Conditions for an energy difference from 2-RDM bounds: 4 electrons in 6 orbitals of the cation C=B[CH2+]

The cation C₂H₄B⁺ (SMILES C=B[CH2+], with its heavy atoms numbered from the left). It lies in the yz plane. Bond lengths in Å: C1–B, B–C3 1.43. We keep 4 electrons in 6 localized RHF/6-31G orbitals, and freeze the other 16. Filled in the mean field: 1 = σ(B–C3), 2 = πx(C1–B–C3). Empty: 3 = πx*(C1–B), 4 = πx*(B–C3), 5 = py(B), 6 = σ*(B–C3).

H = Σ h_pq E_pq + ½ Σ (pq|rs)(E_pq E_rs − δ_qr E_ps), where E_pq = a_p†a_q + b_p†b_q, and a and b annihilate up and down electrons. Our bounds are for this finite model, defined by these rounded integrals, with h_pq = h_qp, (pq|rs) = (qp|rs) = (rs|pq) and all others zero. All energies are in millihartree.
h11 = −2509, h22 = −1706, h33 = −1259, h44 = −1632, h55 = −1579, h66 = −1320, h16 = 35, h23 = 201, h24 = 75, h34 = −65
(11|11) = 700, (11|22) = 400, (11|33) = 300, (11|44) = 492, (11|55) = 438, (11|66) = 629, (22|22) = 366, (22|33) = 362, (22|44) = 362, (22|55) = 369, (22|66) = 395, (33|33) = 505, (33|44) = 268, (33|55) = 347, (33|66) = 306, (44|44) = 505, (44|55) = 347, (44|66) = 487, (55|55) = 492, (55|66) = 444, (66|66) = 610
(12|12) = 42, (13|13) = 18, (14|14) = 31, (15|15) = 31, (16|16) = 130, (23|23) = 97, (24|24) = 97, (25|25) = 13, (26|26) = 21, (34|34) = 18, (35|35) = 8, (36|36) = 14, (45|45) = 8, (46|46) = 36, (56|56) = 41
(11|16) = −53, (11|23) = −103, (11|24) = −56, (11|34) = −20, (22|16) = 14, (22|23) = −20, (22|24) = 20, (22|34) = −17, (33|16) = 43, (33|23) = 88, (33|24) = 70, (33|34) = −2, (44|16) = −75, (44|23) = −70, (44|24) = −88, (44|34) = −2, (55|16) = 66, (55|23) = −51, (55|24) = 51, (55|34) = −39, (66|16) = −42, (66|23) = −94, (66|24) = −42, (66|34) = −25
(12|13) = −26, (12|14) = −17, (12|26) = 10, (12|36) = −16, (12|46) = 34, (13|14) = 4, (13|26) = −11, (13|36) = 13, (13|46) = −19, (14|26) = 17, (14|36) = −7, (14|46) = −21, (15|56) = 33, (16|23) = −5, (16|24) = 80, (16|34) = −28, (23|24) = 19, (23|34) = 25, (24|34) = −25, (25|35) = −9, (25|45) = 9, (26|36) = −15, (26|46) = 1, (35|45) = −7, (36|46) = −10

Let Δ be the energy of the lowest triplet with 4 electrons less that of the lowest singlet with 4, which is a spin gap within these orbitals. The difference of two lower bounds only estimates Δ. A rigorous window takes each lower bound against the other state's upper bound, so its width is the sum of the two gaps. Which conditions narrow it? The variational 2-RDM (two-electron reduced density matrix) lower bound, or bootstrap, is a semidefinite program. Its unknowns are the one- and two-body moments (expectation values), and it minimizes ⟨H⟩ under conditions that the true state meets. The moments that it finds, the minimizer, need not be those of any state. They can be taken real, and averaged over spin rotations and the changes of orbitals' signs that leave H unchanged. For an open shell, averaging over rotations makes the program smaller but the bound weaker. We start with the sum rules ⟨N⟩ = 4, ⟨E_pq N⟩ = 4⟨E_pq⟩ and ⟨S²⟩ = 0 for the singlet, or ⟨N⟩ = 4, ⟨E_pq N⟩ = 4⟨E_pq⟩ and ⟨S²⟩ = 2 for the triplet, and with ⟨O†O⟩ ≥ 0 for every O that removes two electrons (the P condition), adds two (Q) or moves one (G). At each step we try further conditions, going on to larger ones, up to a limit, if none gains much. We shortlist them by their results, and from that list keep for both states the cheapest that narrows the window at least half as much as the best. Where a cost differs between the states we give the larger.

For orbital 1, say, α1 = a1†a1, β1 = b1†b1, α1′ = 1 − α1, n1 = E11, m1 = 2 − n1, S1 is its spin, and z1, s1 and d1 project on zero, single and double occupation. Numbers are computed in floating point unless they are called proved. Proved bounds are rounded outwards. Unproved energies and gains can be off by 1 in their last digit, as we round them so that they add up. Working uses the printed numbers, an expectation value given without working uses the unrounded moments, and a 0 may be a small number rounded.

The upper bounds come from trial states. Their main configurations are given as the number of electrons in each orbital, with their weights rounded down.
With 4 electrons, the lowest singlet eigenvector is at −5907.915, with 220000 89.1%, 201100 3.1%, 200200 2.8%, 202000 2.8%, 210100 0.63%, 110101 0.60%.
With 4 electrons, the lowest triplet eigenvector is at −5846.102, with 210100 49.8%, 211000 48.2%, 201100 0.84%, 110101 0.50%, 101101 0.22%, 010102 0.13%.
They put Δ at 61.813.

Step 1. P, Q and G leave gaps of 1.907 and 3.374. So the difference of the two lower bounds has an error of −1.467, and the window on Δ has width 5.281.

We look at the singlet. We show a few of the moments, rounded, in units of 10⁻⁴. We mostly pick ones that differ a lot from the trial state's, or that a test below depends on.
moment | meaning | trial state | minimizer
m2 | holes in πx(C1–B–C3) | 1948 | 2006
z1 | σ(B–C3) empty | 34 | 50
m1m2 | holes in σ(B–C3) times holes in πx(C1–B–C3) | 97 | 158
S1·S4 | spin correlation of σ(B–C3) and πx*(B–C3) | 15 | 29
S4·S6 | spin correlation of πx*(B–C3) and σ*(B–C3) | −23 | −37
E61² | a pair from σ(B–C3) to σ*(B–C3) | −1035 | −1093
E41E62 | electrons from σ(B–C3) to πx*(B–C3) and from πx(C1–B–C3) to σ*(B–C3) | 191 | 3
Against the trial state, the minimizer changes the terms of H that move no electrons by +3.80. Among the others, it saves most on moving two electrons from σ(B–C3) and πx(C1–B–C3) to πx*(B–C3) and σ*(B–C3) (−1.53), then a pair from σ(B–C3) to σ*(B–C3) (−0.76), then a pair from σ(B–C3) to py(B) (−0.73).

To find the numbered tests, we scan thousands of simple inequalities at the minimizer, and pick a few that it breaks, favouring short ones with a large estimated gain. For contrast, we sometimes add one that it meets.

(1) The spin of πx*(B–C3) can couple to σ(B–C3) only while that holds one electron, and S1·S4 is −¾ in a singlet and ¼ in a triplet. So S1·S4 ≤ ¼ s1.
⟨¼ s1 − S1·S4⟩ = ¼(65) − 29 = −12.75, which is impossible. The trial state gives 3.5.

We look at the triplet.
moment | meaning | trial state | minimizer
z1 | σ(B–C3) empty | 34 | 65
S1·S6 | spin correlation of σ(B–C3) and σ*(B–C3) | −48 | −45
S2·S6 | spin correlation of πx(C1–B–C3) and σ*(B–C3) | 0 | 25
S4·S6 | spin correlation of πx*(B–C3) and σ*(B–C3) | −21 | −46
E41E62 | electrons from σ(B–C3) to πx*(B–C3) and from πx(C1–B–C3) to σ*(B–C3) | 10 | −186
Against the trial state, the minimizer changes the terms of H that move no electrons by +3.01. Among the others, it saves most on moving two electrons from σ(B–C3) and πx(C1–B–C3) to πx*(B–C3) and σ*(B–C3) (−1.60), then an electron from σ(B–C3) to σ*(B–C3) (−1.49), then a pair from σ(B–C3) to σ*(B–C3) (−0.97).

(2) X = β1′ + α6 − α1′ takes integer values, so X(X − 1) ≥ 0.
⟨½X(X − 1)⟩ = ⟨α1′ − α1′β1′ − α1′α6 + β1′α6⟩ = 89 − 65 − 78 + 48 = −6, which is impossible. The trial state gives 7.

(3) W = S1·S6 − S1·S4 vanishes unless σ(B–C3) has an unpaired electron. If only orbital 6 has one too, W ≥ −¾, and if only 4 has, W ≥ −¼. If both have, W is 0 in the quartet and ±½√3 in the doublets. So, rounding down, W ≥ −⅞ s1.
⟨⅞ s1 + S1·S6 − S1·S4⟩ = ⅞(47) + (−45) − 29 ≈ −33, which is impossible. The trial state gives 5.7.

Erdahl's T1 condition is ⟨O†O + OO†⟩ ≥ 0 for any sum O of products of three annihilators. The three-body terms cancel. T2 is like T1, but for products of a creator followed by two annihilators. T2′ extends T2 by letting each of its two squares add its own single annihilators, on any of the same orbitals, to O. Braces limit O to some orbitals. Three sets in braces give the orbitals for each of O's three factors. We can ask that a few orbitals have a positive reduced density matrix, with only the electron numbers and spins that the other orbitals can complete. Its higher moments are new unknowns, shared with any other condition on those orbitals.
A condition's cost is its number of Lagrange multipliers: one for an equation or inequality, and r(r + 1)/2 for each spin block with r rows, which makes 2034 for P, Q and G. Its gain is the rise in the bound when we add it and solve again.
To search for good orbitals for a type of condition, we estimate the gains of many choices for one state, solve with up to three of the most promising, and list the best for that state. Other candidates may just take the orbitals of a numbered test. In all we solve with 16 conditions, and list 9.
condition | cost | singlet's gain | triplet's gain | error | width
density matrix of {1,4} | 15 | 0.156 | 0.243 | −1.380 | 4.882
density matrix of {1,6} | 15 | 0.000 | 0.090 | −1.377 | 5.191
(2) for every choice of orbitals | 30 | 0.018 | 0.089 | −1.396 | 5.174
T1 on {1,4,6} | 37 | 0.070 | 0.135 | −1.402 | 5.076
T2′ on {1,6}†{1}{4} | 58 | 0.081 | 0.217 | −1.331 | 4.983
T2′ on {1,4} | 81 | 0.050 | 0.108 | −1.409 | 5.123
T2 on {1,2,3,4}†{1}{1,6} | 88 | 0.121 | 0.853 | −0.735 | 4.307
(3) for every choice of orbitals | 120 | 0.170 | 0.293 | −1.344 | 4.818
T2′ on {1,2,3,4}†{1}{1,6} | 263 | 0.123 | 0.865 | −0.725 | 4.293
We keep T2 on {1,2,3,4}†{1}{1,6}, and the gaps become 1.786 and 2.521.

Step 2. The triplet has the larger gap. The unit is now 10⁻⁵.
moment | meaning | trial state | minimizer
d5 | py(B) doubly occupied | 45 | 136
n5 | electrons in py(B) | 89 | 289
z1 | σ(B–C3) empty | 342 | 577
E65² | a pair from py(B) to σ*(B–C3) | 218 | 382
E41E62 | electrons from σ(B–C3) to πx*(B–C3) and from πx(C1–B–C3) to σ*(B–C3) | 98 | −1048

The negative eigenvalues of the whole T1 matrix, over spin orbitals, add up to −1623 in those units, with most weight on products of the orbitals 116 (14%), 124 (12%), 122 (11%) and 226 (9%). Those of T2 add up to −12237, led by 1†16 (7%), 6†16 (4%), 1†14 (3%) and 2†14 (3%).

(4) The spin of πx(C1–B–C3) can couple to py(B) only while that holds one electron. So S2·S5 ≤ ¼ s5.
⟨¼ s5 − S2·S5⟩ = ¼(17) − 45 ≈ −41, which is impossible. The trial state gives 0.

(5) An orbital that is empty or doubly occupied acts as a spin ½ (Anderson's pseudospin), which adding a pair flips. W = ¼[(n5 − 1)(n6 − 1) + (E56² + E65²)] is a product of the pseudospins of py(B) and σ*(B–C3). It is ¼ or −¾ if neither is singly occupied, and otherwise 0. So W ≤ ¼(1 − s6).
⟨¼(1 − s6) − W⟩ = ⟨¼ n5 + ½ d6 − ¼ n5n6 − ½ E65²⟩ = ¼(289) + ½(269) − ¼(201) − ½(382) = −34.5, which is impossible. The trial state gives 49. Mixing in 34.5/83.5 ≈ 41% of the trial state would repair it, so alone it can close at most that much of the gap.

(6) Let T = S1 + S5 + S6, the spin of σ(B–C3), py(B) and σ*(B–C3), and X = s6 − s1 − s5. If just 6 is singly occupied, X = 1 and a spin is left over, so T² ≥ ¾. Otherwise X ≤ 0. So T² ≥ ¾X.
⟨T² − ¾X⟩ = ⟨(3/2) s1 + (3/2) s5 + 2 S1·S5 + 2 S1·S6 + 2 S5·S6⟩ = (3/2)(623) + (3/2)(17) + 2(0) + 2(−467) + 2(15) = 56, so it holds. The trial state gives 211.

We solve with 23 conditions, and list 11. From a long list like this one we also drop some at random, but never the best of all for that state.
condition | cost | singlet's gain | triplet's gain | error | width
(5) alone | 1 | 0.000 | 0.009 | −0.726 | 4.298
(4) alone | 1 | 0.001 | 0.037 | −0.699 | 4.269
(4) for every choice of orbitals | 30 | 0.098 | 0.109 | −0.724 | 4.100
(5) for every choice of orbitals | 30 | 0.000 | 0.013 | −0.722 | 4.294
T2′ on {1,6}†{1}{4} | 58 | 0.023 | 0.007 | −0.751 | 4.277
T2 on {1,3,4,6}†{4}{1,4} | 88 | 0.025 | 0.016 | −0.744 | 4.266
T1 on {1,2,4,6} | 220 | 0.132 | 0.338 | −0.529 | 3.837
T1 on {1,2}{4,6}{1,3,4} | 246 | 0.200 | 0.133 | −0.802 | 3.974
density matrix of {1,2,4,6} | 507 | 1.150 | 1.933 | +0.048 | 1.224
T2′ on {1,5,6} | 606 | 0.023 | 0.130 | −0.628 | 4.154
T2′ on {1,2,3,4,6}†{1}{1,2,4} | 685 | 0.311 | 1.051 | +0.005 | 2.945
We keep the density matrix of {1,2,4,6}, and the gaps become 0.636 and 0.588.

Step 3. The singlet has the larger gap.
moment | meaning | trial state | minimizer
d5 | py(B) doubly occupied | 60 | 79
m1 | holes in σ(B–C3) | 1413 | 1541
m1n3 | holes in σ(B–C3) times electrons in πx*(C1–B) | 137 | 284
E32 | an electron from πx(C1–B–C3) to πx*(C1–B) | 7515 | 7618
E32m1 | an electron from πx(C1–B–C3) to πx*(C1–B), times holes in σ(B–C3) | 225 | 29

(7) This tests the amplitude for moving an electron from πx(C1–B–C3) to πx*(C1–B) with the T2 operators u = b2†a1a6, v = b3†a1a6 and w = b1†a2a6, writing (u,v) for ⟨u†v + vu†⟩.
(u,u) = ⟨α1β2′α6 + α1′β2α6′⟩ = ⟨α1′ − α1′β2′ − α1′α6 + β2′α6⟩ = 770 − 379 − 626 + 300 = 65
(v,v) = ⟨α1β3′α6 + α1′β3α6′⟩ = ⟨α6 + α1′β3 − α1′α6 − β3α6⟩ = 664 + 66 − 626 − 30 = 74
(w,w) = ⟨β1′α2α6 + β1α2′α6′⟩ = ⟨α2′ − β1′α2′ + β1′α6 − α2′α6⟩ = 9772 − 379 + 316 − 204 = 9505
(u,v) = ⟨b3†b2α1′ − b3†b2α6⟩ = −22 − 46 = −68
(u,w) = ⟨−a2†b2†b1a1⟩ = −500
(v,w) = ⟨−a2†b3†b1a1⟩ = −187
For O = 17u + 14v + w, (O,O) = 289(65) + 196(74) + 9505 + 476(−68) + 34(−500) + 28(−187) = −11810, which is impossible. The trial state gives 21163. So alone it can close at most 11810/32973 ≈ 36% of the gap.

(8) X = β2′ + α5 − β5 takes integer values, so X(X − 1) ≥ 0.
⟨½X(X − 1)⟩ = ⟨β5 + β2′α5 − β2′β5 − α5β5⟩ = 80 + 53 − 59 − 79 = −5, which is impossible. The trial state gives 0.

Doublet or quartet limits O to that spin.
We solve with 22 conditions, and list 11.
condition | cost | singlet's gain | triplet's gain | error | width
(7) alone | 1 | 0.014 | 0.000 | +0.034 | 1.210
(7) with any coefficients | 6 | 0.014 | 0.000 | +0.034 | 1.210
density matrix of {2,5} | 15 | 0.002 | 0.020 | +0.066 | 1.202
(8) for every choice of orbitals | 30 | 0.003 | 0.000 | +0.045 | 1.221
quartet T1 | 210 | 0.000 | 0.000 | +0.048 | 1.224
density matrices of {1,2,5}, {2,3,4}, {2,4,5} and {3,4,5} | 364 | 0.110 | 0.116 | +0.054 | 0.998
T2′ on {2,4,5} | 606 | 0.005 | 0.032 | +0.075 | 1.187
T2′ on {2,3,4}†{1,6}{2,4} | 673 | 0.111 | 0.046 | −0.017 | 1.067
T1 on {1,4,6}{2,3,4}{1,2,3,6} | 721 | 0.114 | 0.084 | +0.018 | 1.026
T1 on {1,2,3,4,6} | 875 | 0.127 | 0.099 | +0.020 | 0.998
T2′ on {2,3,4}†{1,6}{2,3,4} | 1252 | 0.272 | 0.122 | −0.102 | 0.830
We keep the density matrices of {1,2,5}, {2,3,4}, {2,4,5} and {3,4,5}, and the gaps become 0.526 and 0.472.

Step 4. The singlet has the larger gap. The unit is now 10⁻⁴.
moment | meaning | trial state | minimizer
m1 | holes in σ(B–C3) | 141 | 151
n5 | electrons in py(B) | 12 | 16
m1m2 | holes in σ(B–C3) times holes in πx(C1–B–C3) | 97 | 111
E32² | a pair from πx(C1–B–C3) to πx*(C1–B) | −3172 | −3196
E61E42 | electrons from σ(B–C3) to σ*(B–C3) and from πx(C1–B–C3) to πx*(B–C3) | −1356 | −1372

We solve with 14 conditions, and list 7.
condition | cost | singlet's gain | triplet's gain | error | width
quartet T1 | 210 | 0.000 | 0.000 | +0.054 | 0.998
density matrix of {1,2,3,4} | 507 | 0.294 | 0.145 | −0.095 | 0.559
T2′ on {1,2,3} | 606 | 0.000 | 0.000 | +0.054 | 0.998
T1 on {1,2,3,4,6} | 875 | 0.086 | 0.072 | +0.040 | 0.840
T2 on {1,2,3}†{1,4,6}{2,3,4} | 1626 | 0.151 | 0.000 | −0.097 | 0.847
all of T1 | 2695 | 0.211 | 0.240 | +0.083 | 0.547
T2 on {1,2,3,4,6}†{1,6}{1,2,3,4,6} | 3870 | 0.250 | 0.219 | +0.023 | 0.529
We keep the density matrix of {1,2,3,4}, and the gaps become 0.232 and 0.327. The window is narrower, but the two errors cancel less well than before.

For comparison, P, Q and G would leave 1.116 and 1.525 with all of T1 at a cost of 2695, or 0.047 and 0.070 with all of T2′ at a cost of 30201.

For the member of the multiplet with Sz = S, which S₊ annihilates, instead of the average over rotations, P, Q and G alone would cost 5772 and leave an energy gap of 0.187 for the triplet.

For the conditions that we kept, the Lagrange multipliers write H as a constant plus terms with nonnegative expectation values (a sum-of-squares certificate, too long to print). Rounding them and the trial states, checking in exact arithmetic and rounding the result outwards proves −5908.148 ≤ E(singlet) ≤ −5907.915 and −5846.430 ≤ E(triplet) ≤ −5846.102.
So 61.485 ≤ Δ ≤ 62.046.